Counting the levels of ClC²²⁺ under −11.52 at R = 2.5

An electron in ℝ³ has H = −½Δ − 17/r_A − 6/r_B in atomic units, with A and B fixed 2.5 apart. How many states, not counting spin, lie below E = −11.52?

Intervals for energies are rounded outwards (lower ends down, upper ends up). The percentage comes from the printed numbers.

The united atom, of charge 23, has n < 115/24 there, or 1 + 4 + 9 + 16 = 30 states. The classical phase space holds 23.9. None of this is a proof.

With ξ = (r_A+r_B)/2.5, η = (r_B−r_A)/2.5 and axial angular momentum ±m, 2r_Ar_B(H + 11.52) splits into
X = −∂(ξ²−1)∂ + m²/(ξ²−1) + 36(ξ²−1) − 57.5ξ and Y = −∂(1−η²)∂ + m²/(1−η²) + 36(1−η²) − 27.5η.
Its positive prefactor keeps the number of negative directions, so each pair of eigenvalues with αᵢ + βⱼ < 0 is one level under −11.52, whose united-atom name has l = j+m and n = i+l+1. On Laguerre and Legendre series X and Y are diagonal plus squares. Dropping all squares gives αᵢ ≥ 12(2i+m+1) − m²/4 − 43585/576 and βⱼ ≥ l(l+1) − 27.5. Keeping the squares among the first N and L coefficients raises these floors, and setting the other coefficients to zero gives ceilings. That brackets the number of levels at each m:
N | L | m=0 | m=1 | m=2 | m≥3 | states | time
0 | 0 | 0–29 | 0–21 | 0–14 | 0–13 | 0–125 | 1 ms
2 | 3 | 4–25 | 3–15 | 1–8 | 0–4 | 12–79 | 10 ms
3 | 5 | 8–19 | 4–9 | 1–4 | 0–1 | 18–47 | 10 ms
4 | 7 | 8–13 | 4–5 | 2 | 0 | 20–27 | 10 ms
5 | 9 | 9–10 | 4 | 2 | 0 | 21–22 | 10 ms
6 | 12 | 9 | 4 | 2 | 0 | 21 | 20 ms

Here are the eigenvalues, each certified to a unit in its last place, and the last β with which each α has a negative sum. All of them grow with m, so the first empty m ends the list.
m = 0: α = −50.1, −31.5, −8.2, 18.7, …; β = −14.3, 10.4, 30.7, 35.4, 43.8, 51.5, …. −50.1 pairs up to 43.8 (1sσ to 5gσ); −31.5 pairs up to 30.7 (2sσ to 4dσ); −8.2 pairs up to −14.3 (3sσ).
m = 1: α = −42.1, −20.9, 4.4, …; β = −0.9, 21.8, 38.8, 43.2, …. −42.1 pairs up to 38.8 (2pπ to 4fπ); −20.9 pairs up to −0.9 (3pπ).
m = 2: α = −33.8, −10.2, …; β = 12.5, 33.1, 46.5, …. −33.8 pairs up to 33.1 (3dδ, 4fδ).
m = 3: α = −25.1, …; β = 26.1, …. No sum is negative.
That makes exactly 9 + 2×(4 + 2) = 21 states.

Compared with the united atom, 5gσ has sunk below −11.52 while 4sσ, 4pσ, 4pπ, 4dπ, 4dδ and 4fφ have risen above −11.52. The last level in is 4fδ, in [−11.68, −11.67], and the first out is 4dπ, in [−11.33, −11.32]. Phase space was 14% too high.

At R = 1.25, X's last terms become 9(ξ²−1) − 28.75ξ, and Y's 9(1−η²) − 13.75η.
m = 0: α = −28.7, −20.8, −8.9, 6.1, 23.6, …; β = −6.6, 6.2, 14.1, 18.3, 25.6, 35.3, …. −28.7 pairs up to 25.6 (1sσ to 5gσ); −20.8 pairs up to 18.3 (2sσ to 5fσ); −8.9 pairs up to 6.2 (3sσ, 4pσ); 6.1 pairs up to −6.6 (4sσ).
m = 1: α = −26.6, −15.9, −2.3, 14.1, …; β = 0.8, 11.8, 18.6, 25.8, 35.4, …. −26.6 pairs up to 25.8 (2pπ to 5gπ); −15.9 pairs up to 11.8 (3pπ, 4dπ); −2.3 pairs up to 0.8 (4pπ).
m = 2: α = −23.9, −11.1, 4.2, …; β = 8.4, 18.2, 26.1, …. −23.9 pairs up to 18.2 (3dδ, 4fδ); −11.1 pairs up to 8.4 (4dδ).
m = 3: α = −20.8, −6.3, …; β = 16.7, 26.3, …. −20.8 pairs up to 16.7 (4fφ).
m = 4: α = −17.5, …; β = 26.1, …. No sum is negative.
That makes exactly 12 + 2×(7 + 3 + 1) = 34 states. From R = 2.5, the list gains 4fφ, 4dδ, 4dπ, 4pπ, 4pσ, 4sσ, 5gπ and 5fσ.

At R = 5, X's last terms become 144(ξ²−1) − 115ξ, and Y's 144(1−η²) − 55η.
m = 0: α = −95.1, −52.7, −5.9, 44.8, …; β = −29.7, 18.9, 63.4, 75.4, 102.8, …. −95.1 pairs up to 75.4 (1sσ to 4fσ); −52.7 pairs up to 18.9 (2sσ, 3pσ); −5.9 pairs up to −29.7 (3sσ).
m = 1: α = −75.1, −30.3, 18.5, …; β = −4.4, 42.2, 84.3, …. −75.1 pairs up to 42.2 (2pπ, 3dπ); −30.3 pairs up to −4.4 (3pπ).
m = 2: α = −54.8, −7.9, …; β = 20.9, 65.5, …. −54.8 pairs up to 20.9 (3dδ).
m = 3: α = −34.4, …; β = 46.4, …. No sum is negative.
That makes exactly 7 + 2×(3 + 1) = 15 states. From R = 2.5, the list loses 4fδ, 4fπ, 4dσ and 5gσ.